Bottom of the lowest band, from local energies, in a square lattice with plane group p4

A particle in the infinite continuum has H = −∇² + V, where

V = −1.5 C₁ + 3 C₂
C₁ = cos(2x + y) + cos(x − 2y)
C₂ = cos 2x cos 2y

Lengths are in units of a/2π and energies of (2πħ/a)²/2m, for a square of side a. Reciprocal vectors G = (h, j) have integer entries, and |G|² = h² + j². Bound the least energy E₀, which is measured from V's mean.

Bounds are rounded outwards (lower ones down, upper ones up). Percentages come from the printed numbers.

Term by term V ≥ −(1.5×2 + 3×1) = −6, and subdividing the cell proves V ≥ v = −4.94. To improve on E₀ ≥ −4.94, write H = (∇ + ∇S)†·(∇ + ∇S) + ε, with S real and periodic. Here ε = V + ∇²S − |∇S|² is the local energy of exp(−S). The first term is nonnegative and annihilates exp(−S), so min ε ≤ E₀ ≤ max ε (Barta).

Build S from C₁ and C₂. Each symmetrized wave C below has −∇²C = tC, so its coefficient in ∇Cᵢ·∇Cⱼ is that in CᵢCⱼ times (tᵢ + tⱼ − t)/2.

wave | t | size at most
C₁ | 5 | 2
C₂ | 8 | 1
C₃ = cos x + cos y | 1 | 2
C₄ = cos 3x + cos 3y | 9 | 2
C₅ = cos(3x − y) + cos(x + 3y) | 10 | 2
C₆ = cos 4x + cos 4y | 16 | 2
C₇ = cos(4x − y) + cos(x + 4y) | 17 | 2
C₈ = cos(4x + 2y) + cos(2x − 4y) | 20 | 2
C₉ = cos(4x + 3y) + cos(3x − 4y) | 25 | 2
C₁₀ = cos 4x cos 4y | 32 | 1

C₁² = 1 + C₅ + (1/2) C₈, so |∇C₁|² = 5 − (5/2) C₈
C₁C₂ = (1/4) C₃ + (1/4) C₄ + (1/4) C₇ + (1/4) C₉, so ∇C₁·∇C₂ = (3/2) C₃ + (1/2) C₄ − (1/2) C₇ − (3/2) C₉
C₂² = 1/4 + (1/4) C₆ + (1/4) C₁₀, so |∇C₂|² = 2 − 2 C₁₀

For S = s₁C₁ + s₂C₂, ε has mean −5 s₁² − 2 s₂², and its terms include C₁ times −1.5 − 5 s₁ and C₂ times 3 − 8 s₂.

The coefficients −0.3 and 0.375 would make ∇²S cancel V. Tuned for a term-by-term estimate, S = −0.2 C₁ + 0.37 C₂ gives
ε = −0.4738 − 0.5 C₁ + 0.04 C₂ + 0.222 C₃ + 0.074 C₄ − 0.074 C₇ + 0.1 C₈ − 0.222 C₉ + 0.2738 C₁₀.
The waves add up to at most 2.6978 in size, so E₀ ≥ −3.172.

Tuned for the true minimum, S = −0.2 C₁ + 0.31 C₂ gives
ε = −0.3922 − 0.5 C₁ + 0.52 C₂ + 0.186 C₃ + 0.062 C₄ − 0.062 C₇ + 0.1 C₈ − 0.186 C₉ + 0.1922 C₁₀.
Subdivision proves −1.555 ≤ ε ≤ 1.53 everywhere.

Since min ε is concave in S, it can be maximized numerically, and then proved by subdivision. The listed waves join S in order of their terms' sizes in the last ε above. The shortfall is measured from the upper end of −0.7978 ≤ E₀ ≤ −0.7977, which Ritz's method and a Schur complement give in 432 fully symmetric functions (the ground state is positive, so it has that symmetry).

waves in S | rounded coefficients of C₁, C₂ | E₀ ≥ | relative shortfall | time
C₁ and C₂ | −0.21, 0.31 | −1.545 | 94% | 30 ms
+ C₃, C₉ | −0.22, 0.36 | −1.442 | 81% | 30 ms
+ C₄, C₈, C₁₀ | −0.25, 0.35 | −1.110 | 39% | 69 ms
+ C₅, C₆, C₇ | −0.26, 0.36 | −1.055 | 32% | 72 ms
+ 10 more from the previous row's ε | −0.28, 0.34 | −0.899 | 13% | 0.2 s
+ 20 more from the previous row's ε | −0.30, 0.34 | −0.818 | 2.5% | 0.8 s

Add one wave to C₁ and C₂ and optimize again, for six of the eight others. C₈ with a rounded coefficient of 0.011 gives E₀ ≥ −1.437 (removing 14% of the shortfall) and C₁₀ with 0.012 gives −1.413 (18%). C₃, C₄, C₇ and C₉ each remove little or nothing.

Second-order perturbation theory gives −1.5²×1/5 − 3²×(1/4)/8 ≈ −0.7313, which is provably too high, by about 8.3% of |E₀|.